Covering a molecule with small reduced density matrices: two C–C π bonds and two C–C σ bonds of 1,4-cyclohexadiene

1,4-cyclohexadiene (C₆H₈, SMILES C1=CCC=CC1, with its heavy atoms numbered from the left). Bond lengths in Å: C1–C2, C4–C5 1.32; C5–C6, C1–C6 1.50. We keep 8 electrons in 8 localized RHF/6-31G orbitals, and freeze the other 36. Filled in the mean field: 1 = σ(C1–C6), 2 = σ(C5–C6), 3 = π(C1–C2), 4 = π(C4–C5). Empty: 5 = π*(C1–C2), 6 = π*(C4–C5), 7 = σ*(C1–C6), 8 = σ*(C5–C6).

H = Σ h_pq E_pq + ½ Σ (pq|rs)(E_pq E_rs − δ_qr E_ps), where E_pq = a_p†a_q + b_p†b_q, and a and b annihilate up and down electrons. Our bounds are for this finite model, defined by these rounded integrals, with h_pq = h_qp, (pq|rs) = (qp|rs) = (rs|pq) and all others zero. Repulsion integrals under 4 were replaced by their mean field. All energies are in millihartree.
h11 = −3392, h22 = −3392, h33 = −2379, h44 = −2379, h55 = −2112, h66 = −2112, h77 = −2430, h88 = −2430, h12 = −174, h17 = 63, h18 = 77, h27 = 77, h28 = 63, h34 = −11, h35 = −260, h46 = 260, h56 = −35, h78 = −67
(11|11) = 696, (11|22) = 402, (11|33) = 368, (11|44) = 228, (11|55) = 395, (11|66) = 234, (11|77) = 640, (11|88) = 414, (22|22) = 696, (22|33) = 228, (22|44) = 368, (22|55) = 234, (22|66) = 395, (22|77) = 414, (22|88) = 640, (33|33) = 453, (33|44) = 189, (33|55) = 466, (33|66) = 190, (33|77) = 368, (33|88) = 226, (44|44) = 453, (44|55) = 190, (44|66) = 466, (44|77) = 226, (44|88) = 368, (55|55) = 504, (55|66) = 191, (55|77) = 398, (55|88) = 234, (66|66) = 504, (66|77) = 234, (66|88) = 398, (77|77) = 638, (77|88) = 429, (88|88) = 638
(12|12) = 15, (13|13) = 18, (15|15) = 21, (17|17) = 154, (18|18) = 18, (24|24) = 18, (26|26) = 21, (27|27) = 18, (28|28) = 154, (35|35) = 138, (37|37) = 13, (46|46) = 138, (48|48) = 13, (57|57) = 20, (68|68) = 20, (78|78) = 23
(11|12) = 17, (11|17) = 7, (11|18) = −4, (11|27) = −27, (11|28) = −92, (11|35) = 110, (11|46) = −30, (11|78) = 10, (22|12) = 17, (22|17) = −92, (22|18) = −27, (22|27) = −4, (22|28) = 7, (22|35) = 30, (22|46) = −110, (22|78) = 10, (33|12) = 7, (33|17) = 76, (33|27) = −14, (33|28) = −20, (33|78) = 9, (44|12) = 7, (44|17) = −20, (44|18) = −14, (44|28) = 76, (44|78) = 9, (55|12) = 5, (55|17) = 88, (55|27) = −15, (55|28) = −24, (55|78) = 9, (66|12) = 5, (66|17) = −24, (66|18) = −15, (66|28) = 88, (66|78) = 9, (77|12) = 11, (77|27) = −19, (77|28) = −100, (77|35) = 108, (77|46) = −33, (88|12) = 11, (88|17) = −100, (88|18) = −19, (88|35) = 33, (88|46) = −108
(12|17) = −8, (12|18) = −14, (12|27) = −14, (12|28) = −8, (12|78) = 16, (13|15) = 19, (13|37) = 13, (13|57) = 17, (15|37) = 15, (15|57) = 20, (17|18) = 5, (17|27) = −4, (17|28) = 41, (17|35) = 38, (17|46) = 14, (17|78) = 7, (18|27) = 14, (18|28) = −4, (18|46) = 5, (18|78) = −18, (24|26) = −19, (24|48) = 13, (24|68) = −17, (26|48) = −15, (26|68) = 20, (27|28) = 5, (27|35) = −5, (27|78) = −18, (28|35) = −14, (28|46) = −38, (28|78) = 7, (35|46) = −10, (37|57) = 15, (48|68) = −15

We want to raise a lower bound on the energy E of the lowest singlet by treating small clusters of orbitals exactly. Which clusters should they be, and how much does it matter that they agree where they overlap? The variational 2-RDM (two-electron reduced density matrix) lower bound, or bootstrap, is a semidefinite program. Its unknowns are the one- and two-body moments (expectation values), and it minimizes ⟨H⟩ under conditions that the true state meets. The moments that it finds, the minimizer, need not be those of any state. They can be taken real, and averaged over spin rotations and the changes of orbitals' signs that leave H unchanged. We start with the sum rules ⟨N⟩ = 8, ⟨E_pq N⟩ = 8⟨E_pq⟩ and ⟨S²⟩ = 0, and with ⟨O†O⟩ ≥ 0 for every O that removes two electrons (the P condition), adds two (Q) or moves one (G). At each step we try several further conditions, and keep the cheapest that gains at least three quarters as much as the best.

For orbital 1, say, α1 = a1†a1, β1 = b1†b1, α1′ = 1 − α1, n1 = E11, m1 = 2 − n1, S1 is its spin, and z1, s1 and d1 project on zero, single and double occupation. A configuration lists the number of electrons in each orbital. The upper bound comes from a truncated configuration-interaction (CI) trial state, here multireference CISD (up to two electrons moved from 22220000, 22022000 or 22200200), at −13840.700. Its main configurations, with their weights rounded down, are 22220000 91.8%, 22022000 3.0%, 22200200 3.0%, 02220020 0.56%, 20220002 0.56%, 12121010 0.17%. We build several such states with the help of full CI, which is affordable here, and pick one with a small error. Full CI also guides the search, by showing how much is left to gain. Numbers are computed in floating point unless they are called proved. Proved bounds are rounded outwards. Unproved energies and gains can be off by 1 in their last digit, as we round them so that they add up. Working uses the printed numbers, an expectation value given without working uses the unrounded moments, and a 0 may be a small number rounded.

Step 1. P, Q and G give −13846.468, which leaves a gap of 5.768. We show a few of the moments, rounded, in units of 10⁻⁴. We mostly pick ones that differ a lot from the trial state's, or that a test below depends on.
moment | meaning | trial state | minimizer
d6 | π*(C4–C5) doubly occupied | 326 | 347
z2 | σ(C5–C6) empty | 62 | 82
m1m3 | holes in σ(C1–C6) times holes in π(C1–C2) | 28 | 130
m2m4 | holes in σ(C5–C6) times holes in π(C4–C5) | 28 | 130
S2·S6 | spin correlation of σ(C5–C6) and π*(C4–C5) | 3 | 10
E71² | a pair from σ(C1–C6) to σ*(C1–C6) | −1540 | −1678
E42E86 | electrons from σ(C5–C6) to π(C4–C5) and from π*(C4–C5) to σ*(C5–C6) | 203 | 304
Against the trial state, the minimizer changes the terms of H that move no electrons by +7.67. Among the others, it saves most on moving a pair from σ(C1–C6) to σ*(C1–C6) (−2.13), then a pair from σ(C5–C6) to σ*(C5–C6) (−2.13), then two electrons from σ(C1–C6) and σ(C5–C6) to σ*(C1–C6) and σ*(C5–C6) (−1.47).
With K = n5 + n6 + n7 + n8 electrons excited, ⟨K(K − 1)⟩/⟨K⟩ would be 1 for double excitations alone. It is 1.10 in the trial state and 1.50 in the minimizer, whose excitations come in larger bunches.

Erdahl's T1 condition is ⟨O†O + OO†⟩ ≥ 0 for any sum O of products of three annihilators. The three-body terms cancel. T2 is like T1, but for products of a creator followed by two annihilators. The negative eigenvalues of the whole T1 matrix, over spin orbitals, add up to −1509 in those units, with most weight on products of the orbitals 157 (7%), 268 (7%), 357 (5%) and 468 (5%). Those of T2 add up to −7711, led by 5†35 (2%), 6†46 (2%), 3†17 (2%) and 4†28 (2%).

To find the numbered tests, we scan thousands of simple inequalities at the minimizer, and pick a few that it breaks, favouring short ones with a large estimated gain.

(1) This tests the amplitude for moving two electrons from σ(C5–C6) and π*(C4–C5) to π(C4–C5) and σ*(C5–C6) with the T2 operators u = b2†a2a8, v = b2†a4a6 and w = b4†a2a6, writing (u,v) for ⟨u†v + vu†⟩.
(u,u) = ⟨α2β2′α8 + α2′β2α8′⟩ = ⟨½ m2 − z2 + ⅔ S2·S8⟩ = ½(183) − 82 + ⅔(−11) ≈ 2.2
(v,v) = ⟨β2′α4α6 + β2α4′α6′⟩ = ⟨½ m4 − ¼ m2m4 + ¼ m2n6 − ¼ m4n6 + ⅓ S2·S4 + ⅓ S2·S6 + ⅓ S4·S6⟩ = ½(708) − ¼(130) + ¼(131) − ¼(1398) + ⅓(−13) + ⅓(10) + ⅓(−9) = 0.75
(w,w) = ⟨α2β4′α6 + α2′β4α6′⟩ = ⟨½ m2 − ¼ m2m4 − ¼ m2n6 + ¼ m4n6 + ⅓ S2·S4 + ⅓ S2·S6 + ⅓ S4·S6⟩ = ½(183) − ¼(130) − ¼(131) + ¼(1398) + ⅓(−13) + ⅓(10) + ⅓(−9) ≈ 372
(u,v) = ⟨a2†a8†a6a4⟩ = ⟨⅙ E24E86 − ⅙ E84E26⟩ = ⅙(15) − ⅙(13) ≈ 0.3
(u,w) = ⟨−a8†b4†b2a6⟩ = ⟨−⅓ E42E86 − ⅙ E82E46⟩ = −⅓(304) − ⅙(−151) ≈ −76
(v,w) = ⟨−a4†b4†b2a2⟩ = ⟨−½ E42²⟩ = −½(52) = −26
For O = 5u + 2v + w, (O,O) = 25(2.2) + 4(0.75) + 372 + 20(0.3) + 10(−76) + 4(−26) = −428, which is impossible. The trial state gives 140.

(2) The spin of σ(C5–C6) can couple to π*(C4–C5) only while that holds one electron, and S2·S6 is −¾ in a singlet and ¼ in a triplet. So S2·S6 ≤ ¼ s6.
⟨¼ s6 − S2·S6⟩ = ¼(15) − 10 = −6.25, which is impossible. The trial state gives 3.1.

We can ask that a few orbitals have a positive reduced density matrix, with only the electron numbers and spins that the other orbitals can complete. Its higher moments are new unknowns, shared with any other condition on those orbitals.
A condition's cost is its number of Lagrange multipliers: one for an equation or inequality, and r(r + 1)/2 for each spin block with r rows, which makes 6304 for P, Q and G. Its least eigenvalue is that of its matrix at the current minimizer, in the moments' units, with a row for each distinct product of operators. Its gain is the rise in the bound when we add it and solve again. A density matrix has a row for each allowed state. Higher moments are chosen to make the least eigenvalue as large as possible, even where kept conditions share them.
We rank the small sets of orbitals by an estimate of their gain, and try the leading ones and a few others. Once we have kept two sets of four orbitals, we rank only sets of three, and try a set of four only if a test points to it or it was a runner-up in the last step.
condition | cost | least eigenvalue | gain
density matrix of {2,6} | 15 | −3.1 | 0.047
density matrix of {1,3,5} | 105 | −0.97 | 0.229
density matrix of {2,4,6} | 105 | −0.97 | 0.229
density matrix of {2,4,8} | 105 | −0.88 | 0.145
density matrix of {2,7,8} | 105 | −0.52 | 0.124
density matrix of {1,3,5,7} | 945 | −0.81 | 1.530
density matrix of {2,4,6,8} | 945 | −0.81 | 1.530
We keep the density matrix of {1,3,5,7}, and the gap falls to 4.238.

T2′ extends T2 by letting each of its two squares add its own single annihilators, on any of the same orbitals, to O. Braces limit O to some orbitals. Doublet or quartet limits O to that spin. An independent density matrix keeps its higher moments to itself, which matters only if it has two or more orbitals in common with another. Occupation probabilities are only the diagonal of a density matrix: each pattern of up and down electrons on the orbitals gets a nonnegative probability. Three-positivity is ⟨O†O⟩ ≥ 0 for every O with terms of degree one and three, with the three-body moments as new unknowns.
How much of that density matrix was needed? Each of these follows from it, and is tried in its place.
condition | cost | least eigenvalue | gain | part of its gain
occupation probabilities of {1,3,5,7} | 136 | −0.06 | 0.012 | 1%
T1 on {1,3,5,7} | 220 | −29 | 1.373 | 90%
quartet T2 on {1,3,5,7} | 300 | −25 | 1.368 | 89%
density matrices of {1,3,5}, {1,3,7}, {1,5,7} and {3,5,7} | 420 | −1.1 | 0.370 | 24%
independent density matrices of {1,3,5}, {1,3,7}, {1,5,7} and {3,5,7} | 420 | – | 0.339 | 22%
T2′ on {1,3,5,7} | 2928 | −57 | 1.479 | 97%
T1 on {1,3,5,7} plus T2′ on {1,3,5,7} | 3148 | – | 1.479 | 97%
three-positivity on {1,3,5,7} | 5732 | −39 | 1.515 | 99%

Step 2.
moment | meaning | trial state | minimizer
d8 | σ*(C5–C6) doubly occupied | 62 | 83
m1m4 | holes in σ(C1–C6) times holes in π(C4–C5) | 13 | 103
m2m4 | holes in σ(C5–C6) times holes in π(C4–C5) | 28 | 124
m4n5 | holes in π(C4–C5) times electrons in π*(C1–C2) | 48 | 80
E82² | a pair from σ(C5–C6) to σ*(C5–C6) | −1540 | −1669
⟨K(K − 1)⟩/⟨K⟩ is 1.43, against 1.10 in the trial state.

(3) An odd number of electrons in π(C1–C2), π(C4–C5) and π*(C1–C2) leaves a net spin. With Y = m3 + m4 − n5 − 1 and T = S3 + S4 + S5, Y + 2Tz is odd, so its square is at least 1, and averaging over rotations gives 3Y² + 4T² ≥ 3.
⟨Y²⟩ = ⟨1 − m3 − m4 + 3 n5 + 2 z3 + 2 z4 + 2 d5 + 2 m3m4 − 2 m3n5 − 2 m4n5⟩ = 10000 − 694 − 707 + 3(696) + 2(330) + 2(345) + 2(331) + 2(14) − 2(1350) − 2(80) = 9867
⟨T²⟩ = ⟨¾ s3 + ¾ s4 + ¾ s5 + 2 S3·S4 + 2 S3·S5 + 2 S4·S5⟩ = ¾(33) + ¾(17) + ¾(33) + 2(−7) + 2(−11) + 2(−3) = 20.25
⟨3Y² + 4T² − 3⟩ = 3(9867) + 4(20.25) − 30000 = −318, which is impossible. The trial state gives 95.

(4) W = S6·S8 − 2 S4·S8 vanishes unless σ*(C5–C6) has an unpaired electron. If only orbital 6 has one too, W ≥ −¾, and if only 4 has, W ≥ −½. If both have, W is −¼ in the quartet and ¼ ± ½√7 in the doublets. So, rounding down, W ≥ −(9/8) s8.
⟨(9/8) s8 + S6·S8 − 2 S4·S8⟩ = −13, which is impossible. The trial state gives 15.9.

condition | cost | least eigenvalue | gain if independent | gain
density matrix of {2,4,6} | 105 | −0.92 | – | 0.188
density matrix of {2,4,8} | 105 | −0.92 | – | 0.132
density matrix of {2,6,8} | 105 | −0.63 | – | 0.167
density matrix of {3,4,5} | 105 | −0.82 | 0.025 | 0.032
density matrix of {3,5,6} | 105 | −1.3 | 0.046 | 0.085
density matrix of {4,6,8} | 105 | −0.76 | – | 0.094
density matrix of {1,2,7,8} | 945 | −0.50 | 0.910 | 0.936
density matrix of {2,4,6,8} | 945 | −0.75 | – | 1.232
We keep the density matrix of {2,4,6,8}, and the gap falls to 3.006.

Step 3.
moment | meaning | trial state | minimizer
m1n6 | holes in σ(C1–C6) times electrons in π*(C4–C5) | 13 | 142
m2m3 | holes in σ(C5–C6) times holes in π(C1–C2) | 13 | 138
m2n5 | holes in σ(C5–C6) times electrons in π*(C1–C2) | 13 | 142
S2·S3 | spin correlation of σ(C5–C6) and π(C1–C2) | 0 | 14
E81E72 | electrons from σ(C1–C6) to σ*(C5–C6) and from σ(C5–C6) to σ*(C1–C6) | −17 | −317
⟨K(K − 1)⟩/⟨K⟩ is 1.49, against 1.10 in the trial state.

The negative eigenvalues of T1 add up to −1326, led by 345 (7%), 346 (7%), 167 (6%) and 258 (6%). Those of T2 add up to −5683, led by 5†46 (2%), 6†35 (2%), 3†28 (2%) and 4†17 (2%).

(5) This tests the spins and occupations of σ(C5–C6), π*(C1–C2) and σ*(C5–C6) with the T2′ operators u = E32a8, v = E85a8 and w = a2E25.
(u,u) = ⟨m2 − ½ m2m3 − ½ m2n8 + ½ m3n8 − 2 S2·S3⟩ = 175 − ½(138) − ½(306) + ½(87) − 2(14) = −31.5, which is already impossible
(v,v) = ⟨n8 − d8 − 2 S5·S8⟩ = 172 − 69 − 2(7) = 89
(w,w) = ⟨m2 − z2 − 2 S2·S5⟩ = 175 − 70 − 2(−1) = 107
(u,v) = ⟨E23E85⟩ = 22
(u,w) = ⟨−½ E83E25⟩ = −½(−7) = 3.5
(v,w) = ⟨−¼ m2n8 + S2·S8⟩ = −¼(306) + (−11) = −87.5
For O = 2u − v − w, (O,O) = 4(−31.5) + 89 + 107 − 4(22) − 4(3.5) + 2(−87.5) = −207, which is impossible. The trial state gives 105.

condition | cost | least eigenvalue | gain if independent | gain
density matrix of {1,2,7} | 105 | −0.63 | 0.170 | 0.204
density matrix of {1,5,8} | 105 | 0.06 | 0.000 | 0.000
density matrix of {1,7,8} | 105 | −0.77 | 0.187 | 0.195
density matrix of {2,7,8} | 105 | −0.77 | 0.187 | 0.195
density matrix of {1,2,7,8} | 945 | −0.41 | 0.659 | 0.747
density matrix of {2,3,5,8} | 945 | −0.67 | 0.166 | 0.170
We keep the density matrix of {1,2,7,8}, and the gap falls to 2.259.

In one more step we solve with 4 conditions, but the one that we would keep narrows the gap by only 5%. We stop without it.

These three additions cost 2835. Leaving out each addition in turn would lose 1.043, 1.043 and 0.747. For comparison, P, Q and G would leave 1.488 with all of T1 at a cost of 15792, or 0.445 with all of T2′ at a cost of 164856.

For the conditions that we kept, the Lagrange multipliers write H as a constant plus terms with nonnegative expectation values (a sum-of-squares certificate, too long to print). Rounding them and the trial state, checking in exact arithmetic and rounding the result outwards proves −13842.960 ≤ E ≤ −13840.700.
Evaluating the certificate in the trial state shows where the remaining gap is, rounded so as to add up: 0.051 in P, 0.049 in Q, 1.337 in G, 0.230 in the density matrix of {1,3,5,7}, 0.230 in the density matrix of {2,4,6,8} and 0.362 in the density matrix of {1,2,7,8}. Full CI gives −13841.063, so 0.363 of the gap is the trial state's own error.